A polyomino of 13 squares in the magnetic field B = 1.5

· · · · ■ ·
■ ■ ■ ■ ■ ■
■ ■ ■ · · ·
■ ■ ■ · · ·

These unit squares have the origin at the picture's lower left corner. Bound the lowest eigenvalue λ₁ of the continuum (−i∇ − A)², with curl A = B and hard walls.

Bounds, including that on |A|, are rounded outwards (lower ones down, upper ones up). Percentages come from the printed bounds.

The flux is 1.5×13/2π = 3.10 quanta. Take A = B(0.1x − 0.7y + 1.1, 0.3x − 0.1y − 0.7).

hull corner | A/B | squared
(0, 3) | (−1, −1) | 2
(0, 0) | (1.1, −0.7) | 1.7
(3, 0) | (1.4, 0.2) | 2
(6, 2) | (0.3, 0.9) | 0.9
(6, 3) | (−0.4, 0.8) | 0.8
(5, 4) | (−1.2, 0.4) | 1.6
(4, 4) | (−1.3, 0.1) | 1.7

So |A| ≤ 1.42B, and by the triangle inequality no √λₙ moves faster than 1.42 per unit of B. If the bound so carried for level n exceeds Ritz value n − 1, Lehmann–Goerisch restores tight lower bounds below n. Each step thus spends at least one level. At B = 0, where Lehmann–Goerisch starts the chain from Liu's bound on a higher level, 2.1711 ≤ λ₁ ≤ 2.1712. Each row carries one bound to the next field, checks it against the Ritz value below it, and encloses λ₁ there.

at the old B | new B | carried bound | Ritz | λ₁
λ₂₄ ≥ 30.35 | 0.05 | (√30.35 − 0.071)² ≥ 29.57 | λ₂₃ ≤ 29.23 | 2.171 to 2.172
λ₂₃ ≥ 29.04 | 0.06 | (√29.04 − 0.0142)² ≥ 28.88 | λ₂₂ ≤ 28.49 | 2.171 to 2.172
λ₂₁ ≥ 27.98 | 0.08 | (√27.98 − 0.0284)² ≥ 27.68 | λ₂₀ ≤ 27.39 | 2.172 to 2.173
λ₁₉ ≥ 26.91 | 0.29 | (√26.91 − 0.2982)² ≥ 23.90 | λ₁₈ ≤ 23.71 | 2.183 to 2.184
λ₁₈ ≥ 23.57 | 0.38 | (√23.57 − 0.1278)² ≥ 22.34 | λ₁₇ ≤ 22.26 | 2.192 to 2.193
λ₁₇ ≥ 22.04 | 0.44 | (√22.04 − 0.0852)² ≥ 21.24 | λ₁₆ ≤ 21.06 | 2.199 to 2.200
λ₁₆ ≥ 20.98 | 0.57 | (√20.98 − 0.1846)² ≥ 19.32 | λ₁₅ ≤ 19.20 | 2.218 to 2.219
λ₁₃ ≥ 18.77 | 0.69 | (√18.77 − 0.1704)² ≥ 17.32 | λ₁₂ ≤ 17.17 | 2.239 to 2.240
λ₁₂ ≥ 17.10 | 0.83 | (√17.10 − 0.1988)² ≥ 15.49 | λ₁₁ ≤ 15.42 | 2.270 to 2.271
λ₁₁ ≥ 15.37 | 0.88 | (√15.37 − 0.071)² ≥ 14.81 | λ₁₀ ≤ 14.66 | 2.282 to 2.283
λ₁₀ ≥ 14.58 | 1.02 | (√14.58 − 0.1988)² ≥ 13.10 | λ₉ ≤ 13.01 | 2.320 to 2.321
λ₉ ≥ 12.94 | 1.06 | (√12.94 − 0.0568)² ≥ 12.53 | λ₈ ≤ 12.39 | 2.332 to 2.333
λ₈ ≥ 12.38 | 1.13 | (√12.38 − 0.0994)² ≥ 11.69 | λ₇ ≤ 11.62 | 2.353 to 2.354
λ₇ ≥ 11.57 | 1.25 | (√11.57 − 0.1704)² ≥ 10.43 | λ₆ ≤ 10.36 | 2.394 to 2.395
λ₆ ≥ 10.26 | 1.46 | (√10.26 − 0.2982)² ≥ 8.438 | λ₅ ≤ 8.197 | 2.473 to 2.474
λ₅ ≥ 8.133 | 1.5 | (√8.133 − 0.0568)² ≥ 7.812 | λ₄ ≤ 7.351 | 2.49015 to 2.49019

After 16 steps with 1471 quintic functions (6.3 s), 2.49015 ≤ λ₁ ≤ 2.49019, a width of 0.013% of the magnetic shift, which is about 2.49019 − 2.1711 = 0.31909. Also 4.443 ≤ λ₂ ≤ 4.444 and 7.009 ≤ λ₃ ≤ 7.013. The Landau bound λ₁ ≥ B reaches 60% of λ₁, and the diamagnetic bound, which is the field-free 2.1711, reaches 87%. Uncertified, the field-free state has the position covariance C ≈ [0.303, 0.008; 0.008, 0.297], so its shift B² det C/tr C ≈ 0.337 in the best linear gauge is 1.06 times the true one.